Three lower bounds compared for a sum of exponentials

(a) A particle in three dimensions has H = −∇² + V with V = −12e^(−r) + 4e^(−2r) (ħ²/2m = 1). E₀ is its lowest energy. Bound E₀ by a solvable potential, by a factorization and by Temple's inequality.
(b) As in (a), with V = −12e^(−r) + 10e^(−2r).

Bounds are rounded outwards (lower ones down, upper ones up), and energy variances are rounded up. Gaps, percentages and ratios of misses come from the rounded numbers as printed.

(a) The ground state has no node, so work among s states. On u = rψ, with u(0) = 0, H acts as −u″ + Vu. Put z = 1 − e^(−r) ∈ (0, 1), so that z′ = 1 − z and V = −8 + 4z + 4z².

The Hulthén potential V₀ = −3/z has levels eₙ = −(3 + (n + 1)²)²/(2n + 2)² while (n + 1)² < 3, and a continuum from −3. Since
  z(V − V₀ − 5/6) = 3 − 53z/6 + 4z² + 4z³ = (z − 7/12)²(95/12 + 4z) + (3/4)(z − 23/36)² ≥ 0
min–max gives E₀ ≥ −4 + 5/6 = −19/6.

For real W(r), integrating ‖u′ + Wu‖² by parts gives H = A†A + U, with A = d/dr + W and U = V + W′ − W² (it is enough to treat u that vanish near r = 0). As A†A ≥ 0, E₀ ≥ inf U, and a number lies under U if the difference can be written with no negative term. With W = a/z + b + kz, U = −(a² + a)/z² + (a − 2ab)/z − 2ak − b² + k − 8 + (−2bk − k + 4)z + (4 − k²)z², and inf U is largest near a = −1.00, b = 0.500 and k = 2.00. For W = −1/z + 1/2 + 2z,
  W′ = 1/z² − 1/z + 2 − 2z and W² = 1/z² − 1/z − 15/4 + 2z + 4z²
  U = −9/4
so E₀ ≥ −9/4 = −2.25.

Let E₁ be the bottom of the rest of the spectrum in this sector. The Hulthén potential V₀ = −7/z has levels eₙ = −(7 + (n + 1)²)²/(2n + 2)² while (n + 1)² < 7, and a continuum from −7. Since
  z(V − V₀ − 13/2) = 7 − 29z/2 + 4z² + 4z³ = (z − 5/6)²(47/12 + 4z) + (27/4)(z − 43/54)² ≥ 0
min–max gives E₁ ≥ −121/16 + 13/2 = −17/16 > −9/8. If E₁ ≥ ρ, then (H − E₀)(H − ρ) ≥ 0, so a state of mean energy η < ρ and variance σ² gives Temple's bounds η − σ²/(ρ − η) ≤ E₀ ≤ η.

For u = (1 + 2z)φ with φ = z e^(−r), (H + 2)u = (−1/z + 10 − 26z + 12z² + 8z³)φ. Averaging over the normalized φ², ⟨zⁿ⁺¹⟩/⟨zⁿ⟩ = (n + 3)/(n + 5), so ⟨1/z²⟩ = 6, ⟨1/z⟩ = 2, ⟨z⟩ = 3/5, ⟨z²⟩ = 2/5, ⟨z³⟩ = 2/7, ⟨z⁴⟩ = 3/14, ⟨z⁵⟩ = 1/6 and ⟨z⁶⟩ = 2/15. Then
  ‖u‖² = ⟨1 + 4z + 4z²⟩ = 1 + 12/5 + 8/5 = 5
  (u, (H + 2)u) = ⟨−1/z + 8 − 6z − 40z² + 32z³ + 16z⁴⟩ = −2 + 8 − 18/5 − 16 + 64/7 + 24/7 = −36/35
  ‖(H + 2)u‖² = ⟨1/z² − 20/z + 152 − 544z + 900z² − 464z³ − 272z⁴ + 192z⁵ + 64z⁶⟩ = 6 − 40 + 152 − 1632/5 + 360 − 928/7 − 408/7 + 32 + 128/15 = 134/105
so η = −2 + (−36/35)/5 = −386/175 and σ² = (134/105)/5 − (36/175)² < 0.213. Thus E₀ ≥ −386/175 − 0.213/(−9/8 + 386/175) > −2.403.

So −2.250 ≤ E₀ ≤ −2.205, a gap of 2.0% of the binding energy. Numerically (uncertified) E₀ ≈ −2.2500. On the same scale the lower bounds −3.167, −2.250 and −2.403 miss it by 41%, under 0.01% and 6.8%, and the upper by 2.0%.

(b) Put z = 1 − e^(−r) ∈ (0, 1), so that z′ = 1 − z and V = −2 − 8z + 10z².

The Hulthén potential V₀ = −2/z has levels eₙ = −(2 + (n + 1)²)²/(2n + 2)² while (n + 1)² < 2, and a continuum from −2. Since
  z(V − V₀ − 1/12) = 2 − 25z/12 − 8z² + 10z³ = 10z(z − 5/8)² + (9/2)(z − 2/3)² + z/96 ≥ 0
min–max gives E₀ ≥ −9/4 + 1/12 = −13/6.

With W = a/z + bz, U = −(a² + a)/z² + a/z − 2ab + b − 2 − (b + 8)z + (10 − b²)z², and inf U is largest near a = −0.945 and b = 2.04. For W = 2z − 15/(16z),
  W′ = 15/(16z²) − 15/(16z) + 2 − 2z and W² = 225/(256z²) − 15/4 + 4z²
  U = 15/(256z²) − 15/(16z) + 15/4 − 10z + 6z²
  z²(U + 77/50) = 15/256 − 15z/16 + 529z²/100 − 10z³ + 6z⁴ = (z − 7/10)²[6(z − 2/15)² + 1/300] + 751/160000 + z/2000 ≥ 0
so E₀ ≥ −77/50 = −1.54.

The Hulthén potential V₀ = −5/z has levels eₙ = −(5 + (n + 1)²)²/(2n + 2)² while (n + 1)² < 5, and a continuum from −5. Since
  z(V − V₀ − 21/5) = 5 − 31z/5 − 8z² + 10z³ = 10z(z − 4/5)² + 8(z − 63/80)² + 31/800 ≥ 0
min–max gives E₁ ≥ −81/16 + 21/5 = −69/80 > −7/8.

For u = (1 + 5z/4)φ with φ = z e^(−r/2), (H + 1)u = (−1/(2z) + 27/4 − 273z/16 + 25z³/2)φ. Averaging over the normalized φ², ⟨zⁿ⁺¹⟩/⟨zⁿ⟩ = (n + 3)/(n + 4), so ⟨1/z²⟩ = 3, ⟨1/z⟩ = 3/2, ⟨z⟩ = 3/4, ⟨z²⟩ = 3/5, ⟨z³⟩ = 1/2, ⟨z⁴⟩ = 3/7 and ⟨z⁶⟩ = 1/3. Then
  ‖u‖² = ⟨1 + 5z/2 + 25z²/16⟩ = 1 + 15/8 + 15/16 = 61/16
  (u, (H + 1)u) = ⟨−1/(2z) + 49/8 − 69z/8 − 1365z²/64 + 25z³/2 + 125z⁴/8⟩ = −3/4 + 49/8 − 207/32 − 819/64 + 25/4 + 375/56 = −423/448
  ‖(H + 1)u‖² = ⟨1/(4z²) − 27/(4z) + 501/8 − 7371z/32 + 71329z²/256 + 675z³/4 − 6825z⁴/16 + 625z⁶/4⟩ = 3/4 − 81/8 + 501/8 − 22113/128 + 213987/1280 + 675/8 − 2925/16 + 625/12 = 5051/3840
so η = −1 + (−423/448)/(61/16) = −2131/1708 and σ² = (5051/3840)/(61/16) − (423/1708)² < 0.284. Thus E₀ ≥ −2131/1708 − 0.284/(−7/8 + 2131/1708) > −2.010.

So −1.540 ≤ E₀ ≤ −1.247, a gap of 20% of the binding energy. Numerically (uncertified) E₀ ≈ −1.4317. On the same scale the lower bounds −2.167, −1.540 and −2.010 miss it by 51%, 7.6% and 40%, and the upper by 13%. Here the factorization comes 0.5783/0.1083 ≈ 5.3 times closer than Temple's inequality.